Young-diagram inequalities for the SU(5) J₁–J₄ chain

For each n ∈ ℤ, the site aₙ has five states (colours), P swaps two sites, and

H = Σₙ [4 P(aₙ, aₙ₊₁) + P(aₙ, aₙ₊₄)].

Bound the ground-state energy per site, e, in exact rationals.

Bounds and percentage ranges are rounded outwards (lower ends down, upper ends up), but values after ≈ are rounded to the nearest. The gap and percentages come from the printed bounds.

Averaged over n, let x = ⟨P(aₙ, aₙ₊₁)⟩ and y = ⟨P(aₙ, aₙ₊₄)⟩, so that e = 4x + y. A block here is two groups of sites, with one coupling inside each and one between them. The sum P(A) of all swaps in a group equals Σ(column − row) over the boxes of its Young diagram, which has at most five rows and is written by row lengths. The swaps across are P(A; B) = P(A ∪ B) − P(A) − P(B), and α⊗β → γ gives the diagrams of A, B and A ∪ B. A block's lowest level is a linear inequality on the means, and a linear program combines these.

Single bonds give x ≥ −1 and y ≥ −1, so e ≥ −4 − 1 = −5. Such blocks of three, four, five or six gain nothing in x and y alone.

Bring in the uncoupled p = ⟨P(aₙ, aₙ₊₂)⟩, which must cancel in the end:
- P(a₁, a₃, a₄, a₆; a₂, a₅) is least for [211]⊗[11] → [21111], at −9 + 2 + 1 = −6, so 2x + y + p ≥ −3.
- 2P(a₁, a₃; a₂) − P(a₁, a₃) is least for [11]⊗[1] → [111], at 2(−3 + 1) − (−1) = −3, tied with [2]⊗[1] → [21], so 4x − p ≥ −3.
Then e = (2/3)(2x + y + p) + (2/3)(4x − p) + (1/3)y ≥ −2 − 2 − 1/3 = −13/3 ≈ −4.3333. An optimal point is x = −5/6, y = −1, p = −1/3.

Bring in the uncoupled q = ⟨P(aₙ, aₙ₊₃)⟩, which must cancel in the end:
- P(a₁, a₃, a₄, a₆; a₂, a₅) − P(a₂, a₅) is least for [1111]⊗[2] → [21111], at (−9 + 6 − 1) − 1 = −5, tied with [211]⊗[11] → [21111], [211]⊗[2] → [2211] and [22]⊗[2] → [222], so 4x + 2y + 2p − q ≥ −5.
- 2P(a₂, a₅; a₁) − P(a₂, a₅) is least for [11]⊗[1] → [111], at 2(−3 + 1) − (−1) = −3, tied with [2]⊗[1] → [21], so 2x + 2y − q ≥ −3.
- P(a₁, a₃, a₅, a₆; a₂, a₄) − P(a₂, a₄) is least for [1111]⊗[2] → [21111], at (−9 + 6 − 1) − 1 = −5, tied with [211]⊗[11] → [21111], [211]⊗[2] → [2211] and [22]⊗[2] → [222], so 4x + y + 2q ≥ −5.
Then e = (6/25)(4x + 2y + 2p − q) + (4/25)(2x + 2y − q) + (1/5)(4x + y + 2q) + (12/25)(4x − p) ≥ −6/5 − 12/25 − 1 − 36/25 = −103/25 = −4.12. An optimal point is x = −4/5, y = −23/25, p = −1/5, q = −11/25.

All two-group blocks of up to six among nine consecutive sites, with 8 unknowns, give e ≥ −4.0622 from 6 inequalities, a separate certificate that is not printed. The uncoupled p and q were picked with hindsight, by trying subsets of the means in this program's certificate.

From above, take products of antisymmetrized blocks. A swap is −1 inside one, and between blocks its mean is the chance of equal colours. Periods of 1, 2, 3, 4 and 5 sites were searched.
- Single sites, repeated every three sites: give colour 1 to a₁, colour 2 to a₂ and colour 3 to a₃. Then x = 0 and y = 0, so e ≤ 0.
- Pairs, repeated every four sites: antisymmetrize a₁a₂ in colours {1, 2} and a₃a₄ in colours {3, 4}. Then x = (−2×1 + 2×0)/4 = −1/2 and y = 1/2, so e ≤ −3/2 = −1.5.
- Up to five sites, repeated every five sites: antisymmetrize a₁a₂a₃a₄a₅ in a singlet. Then x = (−4×1 + 1/5)/5 = −19/25 and y = (−1 + 4×1/5)/5 = −1/25, so e ≤ −77/25 = −3.08.

Numerically, weighted clusters of 7 sites certify e ≥ −3.672 (0.2 s), and a matrix-product state of bond dimension 32 certifies e ≤ −3.364 (34 s). The gap between the rational bounds −4.0622 (from all two-group blocks) and −77/25 is 0.982, about 23% of the best upper bound's depth below the infinite-temperature energy of 1. By the numerical bounds, the rational lower bound's own error is 39 to 72% of that gap.

The matrix-product state has x = −0.843, y = 0.009, p = −0.463 and q = −0.169 (uncertified). Its excess over −103/25, which includes its own error, is the sum of each inequality's slack times its multiplier:

inequality | slack | multiplier | product
4x + 2y + 2p − q ≥ −5 | 0.889 | 6/25 | 0.213
2x + 2y − q ≥ −3 | 1.501 | 4/25 | 0.240
4x + y + 2q ≥ −5 | 1.299 | 1/5 | 0.260
4x − p ≥ −3 | 0.091 | 12/25 | 0.044

These products, from the rounded means, add up to 0.757.